Magnetization steps of spins 1 on a polyhedron of 2 triangles, 6 quadrilaterals and 3 hexagons

All 15 sites have spin s = 1. H = Σ J Sᵢ·Sⱼ over 24 bonds:
J = 1 on the path 1–2–…–15, 1–3, 1–10, 2–7, 4–12, 5–13, 6–14, 8–14, 9–15, 11–15, 13–15
Bound the lowest energy E(S) of each total spin. With M the total Sᶻ, which M are provably the ground state's in H − hM?

Bounds on E(S) are rounded outwards (lower ones down, upper ones up), and the largest ε is rounded up. Gaps come from the printed bounds.

The polarized state has E(15) = 24×1 = 24. A magnon Σ uᵢS⁻ᵢ lowers this by ε if εuᵢ = Σⱼ J sⱼ(uᵢ − uⱼ). Here Σⱼ J sⱼ is 3 on {1…12} and 4 on {13,14,15}, which leads to ε(ε − 4)(ε³ − 8ε² + 18ε − 10)(ε⁵ − 18ε⁴ + 122ε³ − 385ε² + 556ε − 285)² = 0. The largest ε is just under 6.1637 (2-fold). With each spin split into 2s spins 1/2, magnons are bosons whose hard cores and SᶻSᶻ repulsion (J > 0) only raise the energy, so E(15 − k) ≥ 24 − 6.1637k, and ε is the saturation field.

For S = 12, split H − 5M into solvable pieces, whose minima add up to a lower bound. S(A) sums the spins on the sites A, and a ⊗ b → c gives the sizes of two spins and of their sum. M′ is a piece's own M:
  S₁·S₁₀ − 2M′ is least at 1 ⊗ 1 → 1: −1 − 2×1 = −3; likewise S₂·S₇ and S₃·S₄
  S₅·S₆ − 2M′ is least at 1 ⊗ 1 → 1: −1 − 2×1 = −3; likewise S₈·S₉ and S₁₁·S₁₂
  0.5 S(1,2,3)² − 3M′ is least at spin 2: 0.5×6 − 3×2 = −3
  0.5 S(13,14,15)² − 2M′ is least at spin 1: 0.5×2 − 2×1 = −1
  S(4,13)·S(5,12) − 3M′ is least at 2 ⊗ 2 → 2: −3 − 3×2 = −9; likewise S(6,8)·S(7,14) and S(9,11)·S(10,15)
The pieces' fields total 3 + 2 = 5 on every site. Subtract the squares' s(s+1) terms, 6. The sum is −3×3 − 3×3 − 3 − 1 − 3×9 − 6 = −55, so at M = S, E(S) ≥ −55 + 5S.

A moment bound minimizes ⟨H⟩ requiring only ⟨O†O⟩ ≥ 0 for spin polynomials O of a given degree, and that S² acts as S(S+1) in the moments used. From degree 2 it also uses two facts about a sector's lowest state: ⟨[H, Sᵢ·Sⱼ×Sₖ]⟩ = 0, and ⟨[O, [H, O]]⟩ ≥ 0 for O = Σ c Sᵢ·Sⱼ. At S = 12 the sizes are 22 (<0.1 s) and 996 (3 s) moments. Certified bounds on E(S), with the pieces retuned for each S:
S | multiplets | magnons ≥ | pieces ≥ | degree 1 ≥ | degree 2 ≥ | trial ≤
14 | 14 | 17.836 | 17.500 | 0.394 | 17.513 | 17.837
13 | 105 | 11.672 | 11.000 | −5.070 | 11.571 | 12.156
12 | 545 | 5.508 | 5.000 | −10.137 | 6.087 | 6.783
11 | 2170 | −0.655 | 0.000 | −14.808 | 1.030 | 1.945
10 | 6993 | −6.819 | −5.000 | −19.085 | −3.612 | −2.589
9 | 18,837 | −12.983 | −10.000 | −22.969 | −7.842 | −6.803
8 | 43,290 | −19.146 | −15.000 | −26.461 | −11.660 | −10.526
7 | 85,995 | −25.310 | −19.000 | −29.561 | −15.064 | −13.905
6 | 148,785 | −31.474 | −22.000 | −32.270 | −18.050 | −16.922
5 | 224,796 | −37.637 | −25.000 | −34.590 | −20.614 | −19.480
4 | 295,659 | −43.801 | −28.000 | −36.522 | −22.751 | −21.667
3 | 334,425 | −49.965 | −30.000 | −38.066 | −24.455 | −23.485
2 | 315,420 | −56.129 | −31.334 | −39.223 | −25.721 | −24.835
1 | 227,475 | −62.292 | −31.500 | −39.994 | −26.542 | −25.799
0 | 83,097 | −68.456 | −31.500 | −40.379 | −26.930 | −26.326

Relative to the spectrum's width, about 24 + 26.326 = 50.326, the worst gaps to the trial energies are 84% for magnons (at S = 0), 13% for pieces (at S = 3), 35% for degree 1 (at S = 14) and 2.3% for degree 2 (at S = 7).

M = S is lowest wherever its trial energy − hS is below the lower bound − hS′ of every other spin S′. That proves no step below saturation.